Free energy of a spin-1/2 Heisenberg cluster on a wheel of 11 spokes

Quantum spins a, b, c, d, e, f, g, h, i, j, k, l of size 1/2 have H = ΣJ S·S′ = a·b + a·c + a·d + a·e + a·f + a·g + a·h + a·i + a·j + a·k + a·l + 2 (b·c + b·l + c·d + d·e + e·f + f·g + g·h + h·i + i·j + j·k + k·l). With ħ and Boltzmann's constant 1, bound F = −T ln Z at T = 2.

Bounds are rounded outwards (lower ones down, upper ones up), and the gaps between them come from the printed numbers.

There are 2¹² = 4096 states. With X = S(S + 1) = 3/4, the means mₙ of Hⁿ over them are m₁ = 0, m₂ = ΣJ²XX′/3 = (11×(3/4)² + 11×4×(3/4)²)/3 = 165/16 and, with eleven triangles, m₃ = (2/3)ΣΠ(JX) − ΣJ³XX′/6 = (2/3)(11×27/32) − (891/16)/6 = −99/32. Exact integer traces give the next ones as 73953/256, −72765/256, 49860789/4096, −198571989/8192.

Adding angular momenta, a·(b + c + d + e + f + g + h + i + j + k + l) ≥ −13/4, 2 c·(b + d) ≥ −2, 2 l·(b + k) ≥ −2, 2 e·(d + f) ≥ −2, 2 g·(f + h) ≥ −2, 2 i·(h + j) ≥ −2 and 2 j·k ≥ −3/2, so H ≥ −59/4. Parallel spins give the ceiling 33/4.

Z/4096 is the mean over the spectrum of φ(x) = exp(−(1/2)x), whose derivatives alternate in sign. A Gauss, Radau or Lobatto rule replaces the spectrum by a few weighted nodes with the same first K moments. It fixes none, one or both of those two ends as nodes, and the others are the roots of an orthogonal polynomial. By Hermite's remainder it overestimates Z if it has a node at −59/4, and otherwise underestimates it.
K = 2: Radau gives (165/3646) φ(−59/4) + 0.9547 φ(165/236) ≈ 72.21 + 0.67, so F ≥ −25.214.
   Radau gives (33/38) φ(−5/4) + (5/38) φ(33/4) ≈ 1.622 + 0.002, so F ≤ −17.605.
K = 3: Lobatto gives 0.0171031 φ(−59/4) + 0.8904 φ(−31/54) + 0.09253 φ(33/4) ≈ 27.290 + 1.186 + 0.001, so F ≥ −23.334.
   Gauss, from the roots of 80x² + 24x − 825, gives 0.4767 φ((−3 − √4134)/20) + 0.5233 φ((−3 + √4134)/20) ≈ 2.564 + 0.113, so F ≤ −18.604.
K = 4: Radau, from the roots of 129808x² − 127296x − 1222419, gives 0.0040221 φ(−59/4) + 0.56702 φ(−2.6173) + 0.4290 φ(3.598) ≈ 6.418 + 2.099 + 0.071, so F ≥ −20.937.
   Radau, from the roots of 1168x² + 3168x − 8523, gives 0.31516 φ(−4.3788) + 0.6486 φ(1.666) + 0.03627 φ(33/4) ≈ 2.814 + 0.282 + 0.001, so F ≤ −18.896.
K = 5: Lobatto, from the roots of x² + 1.4786x − 8.0053, gives 0.0015932 φ(−59/4) + 0.39780 φ(−3.6637) + 0.5728 φ(2.185) + 0.02779 φ(33/4) ≈ 2.5421 + 2.4844 + 0.1921 + 0.0004, so F ≥ −19.941.
   Gauss, from the roots of 9392x³ + 8568x² − 260523x − 59301, gives 0.16054 φ(−5.6356) + 0.62796 φ(−0.22636) + 0.2115 φ(4.950) ≈ 2.6874 + 0.7032 + 0.0178, so F ≤ −19.088.
K = 6: Radau, from the roots of x³ − 0.76667x² − 26.092x + 9.4967, gives 0.0005042 φ(−59/4) + 0.22305 φ(−4.9240) + 0.6104 φ(0.3619) + 0.1660 φ(5.329) ≈ 0.804 + 2.616 + 0.509 + 0.012, so F ≥ −19.379.
   Radau, from the roots of x³ + 4.259x² − 18.66x − 30.74, gives 0.09616 φ(−6.420) + 0.5402 φ(−1.360) + 0.3485 φ(3.521) + 0.01514 φ(33/4) ≈ 2.383 + 1.066 + 0.060 + 0.0002, so F ≤ −19.146.

Twenty traces took 35 s. Gaps are relative to −T ln 4096 − F, which is 2.55 at the last row's midpoint, and some odd K are skipped.
K | F ≥ | F ≤ | gap
6 | −19.379 | −19.146 | 9.1%
7 | −19.239 | −19.171 | 2.7%
8 | −19.195 | −19.178 | 0.67%
9 | −19.1843 | −19.1807 | 0.14%
10 | −19.18202 | −19.18128 | 0.029%
12 | −19.181435 | −19.181410 | 0.00098%
14 | −19.18141543 | −19.18141485 | 2.3×10⁻⁵%
For the lower bound at K = 6, the bond-by-bond floor −99/4 gives −20.771, and the floor −10.19 from a certified diagonalization gives −19.235.

The susceptibility has χT = tr M²e^(−H/T)/Z, with M = ΣSᶻ. The same rules bound that trace, on the spectrum weighted by M², and it is divided by the opposite bound on Z. The mean of M² over all states is ΣX/3 = 3, that of M²H is (2/9)ΣJXX′ = 33/8, and higher powers of H give 583/16, 15609/128, 286187/256, 10294273/2048. With K = 12:
T | F ≥ | F ≤ | χT ≥ | χT ≤
8 | −67.193 | −67.192 | 2.525 | 2.526
4 | −34.573 | −34.572 | 2.127 | 2.128
2 | −19.182 | −19.181 | 1.513 | 1.514
1 | −12.90 | −12.86 | 0.79 | 0.84
1/2 | −12.39 | −10.80 | 0.01 | 20.94